Testing a trial state with one node for a Hulthén potential with exponential terms

(a) A particle in three dimensions has H = −∇² + V with V = −2/(e^r − 1) − 6e^(−r) (ħ²/2m = 1). E₀ < E₁ < … are its levels among s states. On u = rψ, with u(0) = 0, H acts as −u″ + Vu. Put z = 1 − e^(−r) ∈ (0, 1), so that z′ = 1 − z and V = −2/z − 4 + 6z. The state u = (z − 9/20)φ with φ = z e^(−r) has as many nodes as the eigenfunction of E₁, and mean energy C. Prove or refute the claim E₁ ≤ C.
(b) As in (a), with V = −2/(e^r − 1) − 10e^(−r) (which becomes −2/z − 8 + 10z) and u = (z − 2/5)φ in place of (z − 9/20)φ.

Bounds are rounded outwards (lower ones down, upper ones up), and C is rounded towards E₁. Gaps and percentages come from the rounded numbers as printed.

(a) The variational principle covers the trial state only if it is orthogonal to the exact lowest state. Here u′/φ = −9/(20z) + 29/10 − 3z. Averaging over the normalized φ², ⟨zⁿ⁺¹⟩/⟨zⁿ⟩ = (n + 3)/(n + 5), so ⟨1/z²⟩ = 6, ⟨1/z⟩ = 2, ⟨z⟩ = 3/5, ⟨z²⟩ = 2/5 and ⟨z³⟩ = 2/7. Then
  norm = ⟨81/400 − 9z/10 + z²⟩ = 81/400 − 27/50 + 2/5 = 1/16
  kinetic = ⟨81/(400z²) − 261/(100z) + 1111/100 − 87z/5 + 9z²⟩ = 243/200 − 261/50 + 1111/100 − 261/25 + 18/5 = 53/200
  potential = ⟨−81/(200z) + 99/100 + 563z/200 − 47z²/5 + 6z³⟩ = −81/100 + 99/100 + 1689/1000 − 94/25 + 12/7 = −1237/7000
so C = (53/200 − 1237/7000)/(1/16) = 1236/875 > 1.412.

Let ξ = P exp(−∫W dr) have one node. States that vanish at ξ's node form a subspace of codimension one, on which Barta's argument works on each side, so E₁ ≥ inf U with U = Hξ/ξ = V + W′ − W² + (2WP′ − P″)/P. W is chosen to cancel the pole, and primes mean d/dr. Take P = z − 17/25 and W = 5z/4 − 459/(500z). Then
  2WP′ − P″ = −459/(250z) + 709/250 + 3z/2 − 5z²/2 = (27/(10z) − 1/5 − 5z/2)(z − 17/25)
  V + W′ − W² = 18819/(250000z²) − 1459/(500z) − 91/200 + 19z/4 − 25z²/16
  U = 18819/(250000z²) − 109/(500z) − 131/200 + 9z/4 − 25z²/16
  z²(U + 23/200) = 18819/250000 − 109z/500 − 27z²/50 + 9z³/4 − 25z⁴/16 = (1 − z)[(z − 2/5)²(33/320 + 25z/16) + (147/320)(z − 12/35)²] + 597/125000 ≥ 0
so E₁ ≥ −23/200 = −0.115.

A second Ritz value is always an upper bound. Take φ = z e^(−r/6) and the orthogonal χ = (z − 9/10)φ. Matrix elements are taken as (g, Hh) = ∫(g′h′ + Vgh). Averaging over the normalized φ², ⟨zⁿ⁺¹⟩/⟨zⁿ⟩ = 3(n + 3)/(3n + 10), so ⟨1/z²⟩ = 14/9, ⟨1/z⟩ = 7/6, ⟨z⟩ = 9/10, ⟨z²⟩ = 54/65 and ⟨z³⟩ = 81/104. Then
  (φ, Hφ) = ⟨1/z² − 13/(3z) − 95/36 + 6z⟩ = 14/9 − 91/18 − 95/36 + 27/5 = −133/180
  (φ, Hχ) = ⟨−9/(10z²) + 59/(10z) − 33/8 − 1237z/180 + 6z²⟩ = −7/5 + 413/60 − 33/8 − 1237/200 + 324/65 = 154/975
  (χ, Hχ) = ⟨81/(100z²) − 711/(100z) + 217/16 − 947z/300 − 1819z²/180 + 6z³⟩ = 63/50 − 1659/200 + 217/16 − 2841/1000 − 5457/650 + 243/52 = −931/26000
  ‖χ‖² = ⟨81/100 − 9z/5 + z²⟩ = 81/100 − 81/50 + 54/65 = 27/1300
The Ritz values solve (E + 133/180)(E + 931/540) = 94864/78975, so E₀ ≤ −133/108 − √((133/270)² + 94864/78975) < −2.433 and E₁ ≤ −133/108 + √((133/270)² + 94864/78975) < −0.029. That is less than C, so the claim is true here.

So −0.115 ≤ E₁ ≤ −0.029, a gap of 3.6% of the spacing E₁ − E₀ (2.41). Numerically (uncertified) E₁ ≈ −0.0647. On the same scale the lower bound misses it by 2.1%, and the upper by 1.5%.

(b) Here u′/φ = −2/(5z) + 14/5 − 3z. Averaging over the normalized φ², ⟨zⁿ⁺¹⟩/⟨zⁿ⟩ = (n + 3)/(n + 5), so ⟨1/z²⟩ = 6, ⟨1/z⟩ = 2, ⟨z⟩ = 3/5, ⟨z²⟩ = 2/5 and ⟨z³⟩ = 2/7. Then
  norm = ⟨4/25 − 4z/5 + z²⟩ = 4/25 − 12/25 + 2/5 = 2/25
  kinetic = ⟨4/(25z²) − 56/(25z) + 256/25 − 84z/5 + 9z²⟩ = 24/25 − 112/25 + 256/25 − 252/25 + 18/5 = 6/25
  potential = ⟨−8/(25z) + 8/25 + 6z − 16z² + 10z³⟩ = −16/25 + 8/25 + 18/5 − 32/5 + 20/7 = −46/175
so C = (6/25 − 46/175)/(2/25) = −2/7 > −0.286.

The Hulthén potential V₀ = −7/z has levels eₙ = −(7 + (n + 1)²)²/(2n + 2)² while (n + 1)² < 7, and a continuum from −7. Since
  z(V − V₀ − 49/8) = 5 − 113z/8 + 10z² = 10(z − 113/160)² + 31/2560 ≥ 0
min–max gives E₁ ≥ −121/16 + 49/8 = −23/16.

Take φ = z e^(−r/3) and the orthogonal χ = (z − 9/11)φ. Averaging over the normalized φ², ⟨zⁿ⁺¹⟩/⟨zⁿ⟩ = 3(n + 3)/(3n + 11), so ⟨1/z²⟩ = 20/9, ⟨1/z⟩ = 4/3, ⟨z⟩ = 9/11, ⟨z²⟩ = 54/77 and ⟨z³⟩ = 810/1309. Then
  (φ, Hφ) = ⟨1/z² − 14/(3z) − 56/9 + 10z⟩ = 20/9 − 56/9 − 56/9 + 90/11 = −202/99
  (φ, Hχ) = ⟨−9/(11z²) + 64/(11z) − 21/11 − 1294z/99 + 10z²⟩ = −20/11 + 256/33 − 21/11 − 1294/121 + 540/77 = 887/2541
  (χ, Hχ) = ⟨81/(121z²) − 774/(121z) + 1366/121 + 1220z/363 − 1873z²/99 + 10z³⟩ = 180/121 − 1032/121 + 1366/121 + 3660/1331 − 11238/847 + 8100/1309 = −13040/158389
  ‖χ‖² = ⟨81/121 − 18z/11 + z²⟩ = 81/121 − 162/121 + 54/77 = 27/847
The Ritz values solve (E + 202/99)(E + 13040/5049) = 786769/205821, so E₀ ≤ −1061/459 − √((1369/5049)² + 786769/205821) < −4.285 and E₁ ≤ −1061/459 + √((1369/5049)² + 786769/205821) < −0.337. That is less than C, so the claim is true here.

So −1.438 ≤ E₁ ≤ −0.337, a gap of 28% of the spacing E₁ − E₀ (3.90). Numerically (uncertified) E₁ ≈ −0.4601. On the same scale the lower bound misses it by 25%, and the upper by 3.2%.